Casimir bounds for a Heisenberg magnet in a field on an infinite decorated chain of three sites per cell

Site i has spin sᵢ and spin vector Sᵢ (ħ = 1). H is the sum of h over all shifts of the site numbers by multiples of 3. Enclose the ground-state energy per cell, e₀, for
  h = 3S₁·S₂ + 3S₁·S₃ + S₂·S₄ + S₂·S₅ + 2S₃·S₄ − 11(S₁ᶻ + S₂ᶻ + S₃ᶻ), with spin 1 on sites 1 and 2; 2 on site 3

Bounds are rounded outwards (lower ones down, upper ones up). Percentages come from the rounded numbers as printed.

Giving each term its own lowest eigenvalue, e₀ ≥ −69. Larger blocks can do better, and the addition of angular momenta solves some of them. Translates of a term count as the same term.

If the spins of two groups of sites add up to p ≥ q, the scalar product of their spin vectors is at least −q(p + 1). Two groups of sites whose spins add up to p and q have, at total spin S, a scalar product of at least [S(S+1) − p(p+1) − q(q+1)]/2. When a block's field μ equals one of its allowed values of S, S(S+1)/2 − μS is least there. Allowing single bonds to take shares of the field, write h as the sum of the left sides in
  (3/2)(−S₂·S₅) ≥ −3/2
  −S₃ᶻ ≥ −2
  S₄·S₂ − (S₂ + S₄)ᶻ ≥ (2 − 2·2)/2 − 1 = −2
  2[S₄·S₃ − 2(S₃ + S₄)ᶻ] ≥ 2[(6 − 2 − 6)/2 − 4] = −10
  3S₁·S₂ ≥ −3·1·2 = −6
  3[S₁·S₃ − 2(S₁ + S₃)ᶻ] ≥ 3[(6 − 2 − 6)/2 − 4] = −15
  (5/2)[S₅·S₂ − 2(S₂ + S₅)ᶻ] ≥ (5/2)[(6 − 2·2)/2 − 4] = −15/2
The shared terms add up: −3/2 + 5/2 = 1 for S₂·S₅; −1 − 2·2 − 3·2 = −11 for S₃ᶻ, S₁ᶻ; −1 − (5/2)·4 = −11 for S₂ᶻ. So e₀ ≥ −44.

Allowing stars (a site with some of its neighbours), write h as the sum of the left sides in
  (3/2)[S₄·S₃ − 2(S₃ + S₄)ᶻ] ≥ (3/2)[(6 − 2 − 6)/2 − 4] = −15/2
  (1/2)[S₁·S₃ − 2(S₁ + S₃)ᶻ] ≥ (1/2)[(6 − 2 − 6)/2 − 4] = −5/2
  S₅·S₂ − 2(S₂ + S₅)ᶻ ≥ (6 − 2·2)/2 − 4 = −3
  (3/8)S₄·(S₂ + S₅) ≥ −(3/8)·1·3 = −9/8
  (1/4)[S₄·(S₂ + S₅) − 2(S₂ + S₄ + S₅)ᶻ] ≥ (1/4)[(6 − 2 − 6)/2 − 4] = −5/4
  (1/8)[S₄·(S₃ + S₆) − 4(S₃ + S₄ + S₆)ᶻ] ≥ (1/8)[(20 − 2 − 20)/2 − 16] = −17/8
  2[S₁·(S₂ + S₃) − 3(S₁ + S₂ + S₃)ᶻ] ≥ 2[(12 − 2 − 12)/2 − 9] = −20
  (3/8)S₄·(S₂ + S₃ + S₅ + S₆) ≥ −(3/8)·1·7 = −21/8
Here 3/2 + 1/8 + 3/8 = 2 for S₃·S₄; −(3/2)·2 − (1/2)·2 − (1/4)·2 − (1/8)·4 − 2·3 = −11 for S₁ᶻ; −(3/2)·2 − (1/2)·2 − (1/8)·8 − 2·3 = −11 for S₃ᶻ; 1/2 + 1/8 + 2 + 3/8 = 3 for S₁·S₃; −1·4 − (1/4)·4 − 2·3 = −11 for S₂ᶻ; 3/8 + 1/4 + 3/8 = 1 for S₂·S₄; 3/8 + 1/4 + 2 + 3/8 = 3 for S₁·S₂. So e₀ ≥ −321/8 = −40.125.

Over all pairs of a group with total spin S, Σ Sᵢ·Sⱼ = [S(S+1) − Σ sᵢ(sᵢ+1)]/2. Allowing fully connected groups, write h as the sum of the left sides in
  (1/3)[S₁·S₃ − 2(S₁ + S₃)ᶻ] ≥ (1/3)[(6 − 2 − 6)/2 − 4] = −5/3
  (1/6)[S₅·S₂ − 2(S₂ + S₅)ᶻ] ≥ (1/6)[(6 − 2·2)/2 − 4] = −1/2
  (1/6)[S₄·(S₂ + S₃) − 3(S₂ + S₃ + S₄)ᶻ] ≥ (1/6)[(12 − 2 − 12)/2 − 9] = −5/3
  (2/3)[S₄·(S₃ + S₅) − 3(S₃ + S₄ + S₅)ᶻ] ≥ (2/3)[(12 − 2 − 12)/2 − 9] = −20/3
  (3/4)S₄·(S₃ + S₆) ≥ −(3/4)·1·5 = −15/4
  (5/12)[S₄·(S₃ + S₆) − 4(S₃ + S₄ + S₆)ᶻ] ≥ (5/12)[(20 − 2 − 20)/2 − 16] = −85/12
  (3/2)[S₁·(S₂ + S₃) − 3(S₁ + S₂ + S₃)ᶻ] ≥ (3/2)[(12 − 2 − 12)/2 − 9] = −15
  (5/6)[S₂·S₄ + S₂·S₅ + S₄·S₅ − 2(S₂ + S₄ + S₅)ᶻ] ≥ (5/6)[(6 − 3·2)/2 − 4] = −10/3
Here 1/3 + 3/4 + 5/12 + 3/2 = 3 for S₁·S₃; −(1/3)·2 − (1/6)·3 − (2/3)·3 − (5/12)·4 − (3/2)·3 − (5/6)·2 = −11 for S₁ᶻ; −(1/3)·2 − (1/6)·3 − (2/3)·3 − (5/12)·8 − (3/2)·3 = −11 for S₃ᶻ; 1/6 + 5/6 = 1 for S₂·S₅, S₂·S₄; −(1/6)·4 − (1/6)·3 − (2/3)·3 − (3/2)·3 − (5/6)·4 = −11 for S₂ᶻ; 1/6 + 2/3 + 3/4 + 5/12 = 2 for S₃·S₄; 2/3 + 3/2 + 5/6 = 3 for S₁·S₂. So e₀ ≥ −119/3 ≥ −39.6667.

Allowing bipartite blocks (two groups with every bond between them), write h as the sum of the left sides in
  (7/8)[S₅·S₂ − 2(S₂ + S₅)ᶻ] ≥ (7/8)[(6 − 2·2)/2 − 4] = −21/8
  (3/8)[S₄·(S₃ + S₅) − 3(S₃ + S₄ + S₅)ᶻ] ≥ (3/8)[(12 − 2 − 12)/2 − 9] = −15/4
  (1/2)[S₄·(S₃ + S₆) − 4(S₃ + S₄ + S₆)ᶻ] ≥ (1/2)[(20 − 2 − 20)/2 − 16] = −17/2
  (11/8)[S₁·(S₂ + S₃) − 3(S₁ + S₂ + S₃)ᶻ] ≥ (11/8)[(12 − 2 − 12)/2 − 9] = −55/4
  (1/4)S₄·(S₃ + S₅ + S₆) ≥ −(1/4)·1·6 = −3/2
  (1/8)[S₂·S₄ + S₂·S₅ + S₄·S₅ − 2(S₂ + S₄ + S₅)ᶻ] ≥ (1/8)[(6 − 3·2)/2 − 4] = −1/2
  (7/8)[(S₁ + S₄)·(S₂ + S₃) − 2(S₁ + S₂ + S₃ + S₄)ᶻ] ≥ (7/8)[(6 − 6 − 12)/2 − 4] = −35/4
Here 7/8 + 1/8 = 1 for S₂·S₅; −(7/8)·4 − (3/8)·3 − (11/8)·3 − (1/8)·4 − (7/8)·2 = −11 for S₂ᶻ; 3/8 + 1/2 + 1/4 + 7/8 = 2 for S₃·S₄; 3/8 + 11/8 + 1/4 + 1/8 + 7/8 = 3 for S₁·S₂; −(3/8)·3 − (1/2)·4 − (11/8)·3 − (1/8)·2 − (7/8)·4 = −11 for S₁ᶻ; −(3/8)·3 − (1/2)·8 − (11/8)·3 − (7/8)·2 = −11 for S₃ᶻ; 1/2 + 11/8 + 1/4 + 7/8 = 3 for S₁·S₃; 1/8 + 7/8 = 1 for S₂·S₄. So e₀ ≥ −315/8 = −39.375.

For an upper bound, take the state, repeated every six sites, with
  S₅ + S₆ + S₈ + S₉ (spin 6) and S₄ + S₇ (spin 2) coupled to spin 4 up, with scalar product −14 and ⟨S₄ᶻ⟩ = ⟨S₇ᶻ⟩ = −4/5, ⟨S₅ᶻ⟩ = ⟨S₈ᶻ⟩ = 14/15, ⟨S₆ᶻ⟩ = ⟨S₉ᶻ⟩ = 28/15
In a group of sites at its largest spin p, Sᵢ acts as sᵢ/p times the group's spin, and an inner bond gives sᵢsⱼ. The moments follow from a rule: if spins p and q are coupled to total spin S with Sᶻ = S, the first has the mean z component [S(S+1) + p(p+1) − q(q+1)]/(2S + 2). A bond between separate factors of the state gives ⟨Sᵢᶻ⟩⟨Sⱼᶻ⟩. Two cells give e₀ ≤ [3·(−7/6) + 3·(−7/3) + (14/15)·(−4/5) + (14/15)·(14/15) + 2·(28/15)·(−4/5) + 3·(−7/6) + 3·(−7/3) − 7/6 + 1 + 2·(−7/3) − 11·4]/2 ≤ −36.3477.

Hence −39.375 ≤ e₀ ≤ −36.3477, a gap of 8.3% of the trial energy's depth below the spectrum's mean (at 0).